A spin glass with local fields on the Shastry–Sutherland lattice, repeating every 24 sites

The infinite Shastry–Sutherland lattice has sites (1,−2), (−2,−1), (2,1), (−1,2), repeated with periods (6,0) and (0,6), with metric R² = x² + y². Spins σ = ±1 have H = −Σ J σσ′ − Σ η σ, with bonds on the pairs at R² = 8 and those at 10. The couplings have periods (18,0) and (0,12). A cell's sites are a (1,−2), b (7,−2), c (13,−2), d (−2,−1), e (4,−1), f (10,−1), g (2,1), h (8,1), i (14,1), j (−1,2), k (5,2), l (11,2), m (1,4), n (7,4), o (13,4), p (−2,5), q (4,5), r (10,5), s (2,7), t (8,7), u (14,7), v (−1,8), w (5,8), x (11,8). Two letters name a bond, which may cross into the next cell. Unless listed, J = 1 and η = 0.

Sample 1: J = −1 on ad, av, ci, cx, ek, ew, fx, gj, kn, lo, sv; η = −1 on l; η = 1 on m, v; η = −2 on g, p; η = 2 on o, q.
Sample 2: J = −1 on ae, bh, cd, ew, fl, gk, ou, rx; η = −1 on e; η = 1 on d, k; η = −2 on j, v, w; η = 2 on c, q.
Sample 3: J = −1 on ae, bh, cu, hl; η = −1 on c, m; η = 1 on e, g, x; η = −2 on d, f; η = 2 on j, o, s.
Sample 4: J = −1 on ew, op, or, rx; η = −1 on u; η = 1 on g, r; η = −2 on b; η = 2 on i, p, t.

Bound each sample's ground-state energy per cell, E₀, over all configurations of the infinite lattice.

Per cell, E = −S + 2W, where S is the sum of the strengths |J| and |η|, and W is that sum over the broken (positive) terms. A loop with a negative product of J, or a path [a…b] with a negative product of J and its two end fields, must break one of these terms. If such loops and paths are weighted so that those through each term add to at most its strength, their total weight is at most W. Those tried here repeat no letter, paths have at most 6 terms, and loops must close in the infinite lattice.

Sample 1 has S = 71. Its shortest candidates have 3 terms ([gm], [mp], [op], [pv], bew, cdi, cux, egk, gjm, hkn, ilo, knq, lor), and the best weights give W ≥ 9. Breaking be, cd, cu, eg, gm, kn, lo, p in every cell (a single letter is a field) would pay for these, but gives aews no break. Allowing up to 4, 5 terms (35, 88 candidates) gives 25/2, 13.
The certificate puts weight 1 on bew, cux, cdi, egk, hkn, lor, [gm], [op], bfxt, mpvs, [gjp], [lio], [qsav]. So E₀ ≥ −71 + 2·13 = −45.
Setting σ = −1 only on a, e, g breaks as, be, ci, cx, fx, gk, gm, kn, lo, sv, l, p, so W = 13 and E₀ = −45. The shortest loops and paths proved 69% of W.

Sample 2 has S = 73. Its shortest candidates have 3 terms ([cd], [dj], [dv], [ek], [ew], [qw], aeg, bew, bfh, cdi, egk, fhl, opu, rtx), and the best weights give W ≥ 9. Breaking ci, eg, ew, fh, op, qw, rt, d, k in every cell would pay for these, but gives bekh no break. Allowing up to 4, 5, 6, 7, 8, 9 terms (32, 102, 312, 432, 734, 1472 candidates) gives 12, 27/2, 27/2, 27/2, 27/2, 14.
The certificate puts weight 1 on [qw], [qsv]; 1/2 on aeg, bew, cdi, fhl, opu, [dv], [dj], [ew], [ek], bekh, cdvu, nrxt, [cuv], [cij], adjge, bfxrt, fhnrl, gjmqk, ortxu, [cxupj], [cfbtw], [jilhk], gkntwsm, agmqnhbws. So E₀ ≥ −73 + 2·14 = −45.
Setting σ = −1 on the whole cell breaks ae, bh, cd, ew, fl, gk, ou, rx, c, d, k, q, so W = 14 and E₀ = −45. The shortest loops and paths proved 64% of W. A ground state can break terms with spare strength only at zero density, and here these are ad, as, av, cf, cx, di, fx, il, io, jm, jp, kn, kq, lo, lr, mp, ms, nq, op, or, pv.

Sample 3 has S = 75. Its shortest candidates have 3 terms ([cx], [dj], [fx], [gm], [jm], [ms], aeg, bfh, cux, fhl), and the best weights give W ≥ 6. Breaking ae, cx, dj, fh, fx, m in every cell would pay for these, but gives bekh no break. Allowing up to 4 terms (38 candidates) gives 10.
The certificate puts weight 1 on aeg, bfh, cux, [dj], [fx], [gm], hlrn, [cij], [dvs], [flo]. So E₀ ≥ −75 + 2·10 = −55.
Setting σ = +1 on the whole cell breaks ae, bh, cu, hl, c, d, f, m, so W = 10 and E₀ = −55. The shortest loops and paths proved 60% of W.

Sample 4 has S = 71. Its shortest candidates have 3 terms ([bt], [pu], bew, lor, opu, rtx), and the best weights give W ≥ 5. Breaking be, bt, lo, pu, rt in every cell would pay for these, but gives aews no break. Allowing up to 4 terms (22 candidates) gives 7.
The certificate puts weight 1 on lor, opu, rtx, [bt], aews, [bwt], [icu]. So E₀ ≥ −71 + 2·7 = −57.
Setting σ = +1 on the whole cell breaks ew, op, or, rx, b, u, so W = 7 and E₀ = −57. The shortest loops and paths proved 71% of W.

All this took 2 s.